A particle in a wavy disc with the harmonics 2, 5 and 6

A hard wall follows (0.6ρ cos t, ρ sin t), with ρ = 1 + 0.1 cos 2t + 0.05 cos 5t + 0.05 cos 6t. Bound the lowest eigenvalue λ of the continuum −∇² inside.

Bounds, including those on the sums u and v, are rounded outwards (lower ones down, upper ones up). Percentages come from the printed bounds.

The area is 0.6045π, so Faber–Krahn gives λ ≥ 9.566. In polar coordinates, these two sums solve −∇²ψ = k²ψ exactly, for k = 3.13 and 3.27:

u = J₀(3.13r) + 0.03 J₁(3.13r) cos θ − 0.4 J₂(3.13r) cos 2θ + 0.29 J₃(3.13r) cos 3θ + 0.97 J₄(3.13r) cos 4θ + 2.5 J₅(3.13r) cos 5θ + 11 J₆(3.13r) cos 6θ
v = J₀(3.27r) − 0.03 J₁(3.27r) cos θ − 0.37 J₂(3.27r) cos 2θ + 0.21 J₃(3.27r) cos 3θ + 0.56 J₄(3.27r) cos 4θ + 2.4 J₅(3.27r) cos 5θ + 11 J₆(3.27r) cos 6θ

Along the part of the wall that symmetry doesn't repeat, with each term rounded to three decimals and left out if that gives zero:

t | r, θ | u on the wall | v on the wall
0° | 0.720, 0.0° | 0.081 + 0.016 − 0.162 + 0.050 + 0.050 + 0.031 + 0.026 = 0.092 | 0.026 − 0.016 − 0.157 + 0.040 + 0.034 + 0.036 + 0.033 = −0.004
15° | 0.698, 24.1° | 0.119 + 0.015 − 0.105 + 0.014 − 0.005 − 0.013 − 0.018 = 0.007 | 0.065 − 0.015 − 0.101 + 0.011 − 0.003 − 0.016 − 0.023 = −0.082
30° | 0.690, 43.9° | 0.133 + 0.012 − 0.006 − 0.030 − 0.043 − 0.019 − 0.002 = 0.045 | 0.080 − 0.012 − 0.006 − 0.024 − 0.029 − 0.023 − 0.003 = −0.017
45° | 0.795, 59.0° | −0.043 + 0.008 + 0.084 − 0.062 − 0.039 + 0.020 + 0.045 = 0.013 | −0.097 − 0.007 + 0.080 − 0.049 − 0.026 + 0.024 + 0.058 = −0.017
60° | 0.939, 70.9° | −0.239 + 0.004 + 0.152 − 0.073 + 0.028 + 0.098 + 0.047 = 0.017 | −0.283 − 0.003 + 0.141 − 0.057 + 0.019 + 0.114 + 0.059 = −0.010
75° | 0.941, 80.9° | −0.241 + 0.002 + 0.184 − 0.040 + 0.097 + 0.071 − 0.065 = 0.008 | −0.285 − 0.001 + 0.171 − 0.031 + 0.064 + 0.082 − 0.083 = −0.083
90° | 0.850, 90.0° | −0.125 + 0.186 + 0.088 − 0.065 = 0.084 | −0.177 + 0.176 + 0.058 − 0.083 = −0.026
105° | 0.846, 99.1° | −0.120 − 0.002 + 0.176 + 0.033 + 0.070 − 0.045 − 0.037 = 0.075 | −0.172 + 0.002 + 0.167 + 0.026 + 0.046 − 0.052 − 0.047 = −0.030
120° | 0.894, 109.1° | −0.184 − 0.004 + 0.150 + 0.066 + 0.024 − 0.079 + 0.036 = 0.009 | −0.233 + 0.004 + 0.141 + 0.052 + 0.016 − 0.092 + 0.045 = −0.067
135° | 0.854, 121.0° | −0.130 − 0.007 + 0.088 + 0.072 − 0.050 − 0.028 + 0.067 = 0.012 | −0.182 + 0.006 + 0.083 + 0.057 − 0.033 − 0.032 + 0.085 = −0.016
150° | 0.752, 136.1° | 0.026 − 0.011 − 0.007 + 0.037 − 0.058 + 0.029 − 0.004 = 0.012 | −0.028 + 0.011 − 0.006 + 0.029 − 0.039 + 0.034 − 0.005 = −0.004
165° | 0.681, 155.9° | 0.148 − 0.015 − 0.102 − 0.013 − 0.005 + 0.012 − 0.016 = 0.009 | 0.095 + 0.015 − 0.099 − 0.011 − 0.003 + 0.014 − 0.020 = −0.009
180° | 0.660, 180.0° | 0.186 − 0.017 − 0.147 − 0.040 + 0.037 − 0.020 + 0.016 = 0.015 | 0.134 + 0.017 − 0.143 − 0.033 + 0.025 − 0.024 + 0.020 = −0.004

A fine grid with a bound on the second derivative proves u ≥ 0.0047 and v ≤ −0.0033 on the whole wall. As v(0) = 1, a nodal domain of v lies inside, so λ ≤ 3.27² = 10.6929. If u were negative somewhere inside, that nodal domain would have the level 3.13², and so by Faber–Krahn an area of at least 0.5903π. For r ≤ 0.15, |Jₘ(x)| ≤ (x/2)ᵐ/m! gives u ≥ J₀(0.4695) − 0.019 > 0. The remaining area 0.582π is too small. So u is positive, and by Barta λ ≥ 3.13² = 9.7969. Linear programs for the coefficients, which must leave a margin for the gaps in the grid, give:

highest order | lower | upper | gap/upper | time
0 | 6.2 | 13.3 | 53% | 0.2 s
1 | 6.5 | 12.8 | 49% | 0.4 s
2 | 8.9 | 11.4 | 22% | 0.3 s
4 | 9.1 | 11.1 | 18% | 0.4 s
7 | 9.90 | 10.59 | 6.5% | 0.5 s
11 | 10.08 | 10.43 | 3.4% | 0.7 s
17 | 10.18 | 10.34 | 1.5% | 1.5 s

The best lower bound, 10.18, beats Faber–Krahn by 6.4%.